First hole band in a continuum model of twisted bilayer WSe₂ at 4.5°

Take a moiré period of 4.2 nm and a mass of 0.43 mₑ, rounded so that a wave p = (h, j), in reciprocal vectors 60° apart, costs 264|p|² = 264(h² + hj + j²) meV. Summing over g = (1, 0), (−1, 1), (0, −1), and with illustrative couplings, one valley's holes see −10 Σ cos(g·r + 128°) in layer 1 and −10 Σ cos(g·r − 128°) in layer 2. Tunnelling out of layer 2 multiplies by −13 Σ exp(iq·r), over q = (−1/3, −1/3), (2/3, −1/3), (−1/3, 2/3). Bloch vector k has p = k + G + K in layer 1 and k + G − K in layer 2, with K = (1/3, 1/3). G is any reciprocal vector. With bands E₁(k) ≤ E₂(k) ≤ …, bound the first one's width W and the gap Δ = min E₂ − max E₁, and test whether the band is topological.

Bounds not marked as approximate are rounded outwards (lower ones down, upper ones up), scaled squared distances up and margins down. Percentages and bounds on W and Δ come from the printed numbers.

The potential is at least −29.8 and the tunnelling at most 39 in norm, so H ≥ 264|p|² − 68.8. Using that on the waves beyond a cutoff, in the Schur complement, gives a lower matrix to set against Ritz's. At Γ and ±K, combine each wave with its turns by 120°, which takes (1, 0) to (−1, 1), and by 240°, weighted by 1, ωᵐ and ω²ᵐ, with ω = exp(2πi/3). H conserves this rotation index m, and the waves with |p|² ≤ 1/3 give these small matrices:

k | m | layer: diagonal entry | size of coupling | lowest level ≤ | with more waves
Γ | 0 | 1: 88 − 10 cos 128° ≈ 94.16; 2: 88 − 10 cos 128° ≈ 94.16 | 26 | 68.2 | [67.9, 68.0]
Γ | 1 | 1: 88 − 10 cos 248° ≈ 91.75; 2: 88 − 10 cos 248° ≈ 91.75 | 13 | 78.8 | [77.6, 77.7]
Γ | 2 | 1: 88 − 10 cos 8° ≈ 78.10; 2: 88 − 10 cos 8° ≈ 78.10 | 13 | 65.1 | [64.9, 65.0]
K | 0 | 1: 88 − 10 cos 128° ≈ 94.16; 2: 0 | 13√3 | −5.1 | [−5.6, −5.5]
K | 1 | 1: 88 − 10 cos 8° ≈ 78.10 | – | 78.1 | [75.9, 76.0]
K | 2 | 1: 88 − 10 cos 248° ≈ 91.75 | – | 91.8 | [89.6, 89.7]

Inversion with the layers swapped gives −K the levels of K, with the same m. In the whole zone |k| ≤ 1/√3, and one lower matrix serves for all levels below 77 if the omitted waves lie higher:

waves | omitted waves at least | upper − lower for E₁ and E₂ at the corners
24 | 264(√(13/3) − 1/√3)² − 68.8 ≈ 529 | up to about 0.032

The symmetry k → −k, the rotations and a mirror with complex conjugation leave 1/12 of the zone, a triangle with corners Γ = (0, 0), M = (1/2, 0) and K = (1/3, 1/3). Cut it into cells, and let μ ≤ E₁ be the lower matrix's least eigenvalue. For any point c, μ − 264|k − c|² is concave in k, so its least value at the corners bounds the whole cell. With rounded entries, four triangles give E₁ ≥ −5.8:

corners | μ there | c | 264 × squared distance to c | least difference
Γ, M, (1/6, 1/6) | 64.9, 7.2, 14.5 | (0.39, 0.06) | 47.3, 2.5, 9.9 | 4.6
(1/6, 1/6), (1/3, 1/12), K | 14.5, 8.1, −5.6 | (0.33, 0.31) | 18.7, 13.4, 0.2 | −5.8
(1/3, 1/12), (5/12, 1/6), K | 8.1, −0.9, −5.6 | (0.33, 0.31) | 13.4, 4.2, 0.2 | −5.8
(1/3, 1/12), M, (5/12, 1/6) | 8.1, 7.2, −0.9 | (5/12, 1/6) | 5.5, 5.5, 0 | −0.9

From above, freeze each cell's lowest state at its centre. Its energy is convex in k, so the corners prove E₁ ≤ 70.4:

corners | frozen state's energy there
Γ, (1/4, 0), (1/12, 1/12) | 70.4, 25.2, 40.6
(1/12, 1/12), (1/4, 0), (1/6, 1/6) | 39.3, 27.1, 15.8
(1/6, 1/6), M, K | 15.3, 13.8, −4.1
(1/4, 0), M, (1/6, 1/6) | 25.2, 9.5, 18.5

E₂ is bounded from below like E₁, after adding to the lower matrix a large multiple of the projector on the centre's lowest state, which has rank one. Conversely, E₁ ≤ −5.50 at K, E₁ ≥ 64.97 at Γ and E₂ ≤ 30.33 at M, so Δ ≤ −34.64 and W ≥ 70.47. The slack is the distance to that, as a share of it. Now bisect the worst cell repeatedly, each half keeping its parent's bound if that is better. Here the corner values and distances aren't rounded.

triangles, at most | min E₁ ≥ | max E₁ ≤ | min E₂ ≥ | W ≤ | slack | time
4 | −5.7 | 70.4 | 25.3 | 76.1 | 8.0% | 69 ms
16 | −5.63 | 65.02 | 30.24 | 70.65 | 0.26% | 0.2 s

So 70.47 ≤ W ≤ 70.65 and −34.78 ≤ Δ ≤ −34.64 meV. The bands overlap in energy, so these bounds don't show that band 1 is separate, or decide its Chern number.

As the bias (half of which is added to layer 1, and half taken from the last layer) varies from its 0 meV, these are the lowest state's m and the least margin by which it lies below the next:

bias | Γ | K | −K
0 | 2, by 2.9 | 0, by 81 | 0, by 81
5 | 2, by 3.0 | 0, by 86 | 0, by 76
15 | 2, by 3.9 | 0, by 95 | 0, by 67
40 | 2, by 7.2 | 0, by 119 | 0, by 44
80 | 2, by 10 | 0, by 158 | 0, by 13